Band minimum with Rashba spin–orbit coupling, in a square lattice with plane group p4gm

A spin-½ particle in the infinite plane has H = p² + 0.8 p₁σy − 0.8 p₂σx + V, where p₁ and p₂ are the components of −i∇ along ∇x and across it (on the side of ∇y), and

V = 0.8 C₁ − 0.4 C₂ − 0.5 C₃
C₁ = cos x cos y
C₂ = sin 2x sin y − sin x sin 2y
C₃ = cos 2x cos 2y

Lengths are in units of a/2π and energies of (2πħ/a)²/2m, for a square of side a. Reciprocal vectors G = (h, j) have integer entries, and |G|² = h² + j². Bound its least energy E₁ over all Bloch vectors.

Bounds are rounded outwards (lower ones down, upper ones up), and squared distances are rounded up. Percentages come from the printed numbers.

Term by term V ≥ −(0.8×1 + 0.4×2 + 0.5×1) = −2.1, and subdividing the cell proves V ≥ v = −1.31. First bound E₀, the least energy of p² + V, whose eigenfunction is positive and so fully symmetric.

function | t = p² | mean square
f₁ = 1 | 0 | 1
f₂ = cos x cos y | 2 | 1/4
f₃ = cos 2x + cos 2y | 4 | 1
f₄ = sin 2x sin y − sin x sin 2y | 5 | 1/2
f₅ = cos 2x cos 2y | 8 | 1/4
f₆ = cos 3x cos y + cos x cos 3y | 10 | 1/2
f₇ = sin 3x sin 2y − sin 2x sin 3y | 13 | 1/2
f₈ = cos 3x cos 3y | 18 | 1/4

C₁f₁ = f₂
C₂f₁ = f₄
C₃f₁ = f₅
Vf₁ = 0.8 f₂ − 0.4 f₄ − 0.5 f₅
C₁f₂ = (1/4) f₁ + (1/4) f₃ + (1/4) f₅
C₂f₂ = −(1/4) f₄ + (1/4) f₇
C₃f₂ = (1/4) f₂ + (1/4) f₆ + (1/4) f₈
Vf₂ = 0.2 f₁ − 0.125 f₂ + 0.2 f₃ + 0.1 f₄ + 0.2 f₅ − 0.125 f₆ − 0.1 f₇ − 0.125 f₈

Orthogonal to f₁ and f₂, p² + V ≥ t + v ≥ 4 − 1.31 = 2.69. So E = −0.122 is a lower bound if the Schur complement of p² + V − E on f₁ and f₂ is nonnegative. Each other function lowers that by at most the product of its couplings over t + v − E, which leaves [[a, b], [b, c]], with
a = 0.122 − 0.08/3.812 − 0.0625/6.812 ≥ 0.0918
c = 0.49925 − 0.04/2.812 − 0.005/3.812 − 0.01/6.812 − 0.0078125/8.812 − 0.005/11.812 − (1/256)/16.812 ≥ 0.4807
|b| = |0.2 + 0.02/3.812 + 0.025/6.812| ≤ 0.209
As a > 0 and ac ≥ b², E₀ ≥ −0.122. From above, f₁ + u f₂ has energy (0.4 u + 0.46875 u²)/(1 + 0.25 u²), and u = −0.41 gives E₀ ≤ −0.081. More functions give −0.1127 ≤ E₀ ≤ −0.1126.

Without V the least energy is min [p² − 0.8 |p|] = −0.16, so E₁ ≥ −1.470. Multiplying the minimizing spinor plane wave by that eigenfunction gives E₁ ≤ E₀ − 0.16 ≤ −0.272. Completing squares, H = (p₁ + 0.4σy)² + (p₂ − 0.4σx)² − 0.32 + V. A gauge field, even a matrix one, can't bring the kinetic energy below that of the spinor's modulus, so this diamagnetic inequality gives E₁ ≥ E₀ − 0.32 ≥ −0.433. Or give a share s of p² to the spin terms and the rest to V, and add the two parts' least energies. These rows include the best of s = 0.1, 0.2, …, 0.9:

s | spin part ≥ | lattice part ≥ | E₁ ≥
0.3 | −0.534 | −0.164 | −0.698
0.5 | −0.320 | −0.230 | −0.550
0.7 | −0.229 | −0.363 | −0.592

V's symmetries, with the spin turned to match, and time reversal leave 1/8 of the zone, a triangle with corners Γ = (0, 0), X = (1/2, 0) and M = (1/2, 1/2). Keep 138 spinor waves, and use H ≥ p² − 0.8 |p| − 1.31 on the rest, with |p| ≥ |G| − max |k|, in a Schur complement at energy 0.5, to get a lower matrix. Cut the domain into cells, and let μ be the lower matrix's least eigenvalue at k, which is at most the lowest band there. For any point c, μ − |k − c|² is concave in k, so its least value at the corners bounds the whole cell. With rounded entries, eight triangles give E₁ ≥ −0.301:

corners | μ there | c | squared distance to c | least difference
Γ, (1/4, 0), (1/4, 1/4) | −0.155, −0.272, −0.287 | (0.25, 0.15) | 0.085, 0.023, 0.010 | −0.297
(1/4, 0), (3/8, 0), (3/8, 1/8) | −0.272, −0.294, −0.293 | (0.38, 0.06) | 0.021, 0.004, 0.005 | −0.298
(1/4, 0), (3/8, 1/8), (1/4, 1/4) | −0.272, −0.293, −0.287 | (0.3, 0.15) | 0.025, 0.007, 0.013 | −0.300
(1/4, 1/4), (3/8, 1/8), (1/2, 1/4) | −0.287, −0.293, −0.273 | (0.35, 0.2) | 0.013, 0.007, 0.025 | −0.300
(1/4, 1/4), (1/2, 1/4), M | −0.287, −0.273, −0.203 | (0.35, 0.25) | 0.010, 0.023, 0.085 | −0.297
(3/8, 0), X, (3/8, 1/8) | −0.294, −0.291, −0.293 | (0.43, 0.06) | 0.007, 0.009, 0.008 | −0.301
(3/8, 1/8), X, (1/2, 1/8) | −0.293, −0.291, −0.287 | (0.43, 0.07) | 0.007, 0.010, 0.008 | −0.301
(3/8, 1/8), (1/2, 1/8), (1/2, 1/4) | −0.293, −0.287, −0.273 | (0.41, 0.13) | 0.002, 0.009, 0.023 | −0.296

Ritz's value at (27/64, 0), found by the bisection below, gives E₁ ≤ −0.295512. The slack is the distance to the best upper bound, as a share of E₀ − E₁ ≈ 0.183. Now bisect the worst cell repeatedly, each half keeping its parent's bound if that is better. Here the corner values and distances aren't rounded.

method | E₁ ≥ | slack | time
diamagnetic | −0.433 | 75% | –
sharing, s = 0.5 | −0.550 | 139% | –
one triangle | −0.330 | 19% | 23 ms
eight triangles | −0.2998 | 2.3% | 0.3 s
30 triangles | −0.29574 | 0.12% | 0.99 s
120 triangles | −0.295534 | 0.012% | 3.5 s

So −0.295534 ≤ E₁ ≤ −0.295512. At Γ the band is at least −0.155, so the minimum isn't there. The spin terms gain between 1.14 and 1.15 times what they do without V. At other couplings:

spin–orbit terms times | E₀ − E₁ | without V | a near-best k
0.5 | [0.044, 0.045] | 0.040 | (0.20, 0)
1 | [0.182, 0.183] | 0.160 | (0.42, 0)
1.5 | [0.437, 0.438] | 0.360 | (0.31, 0)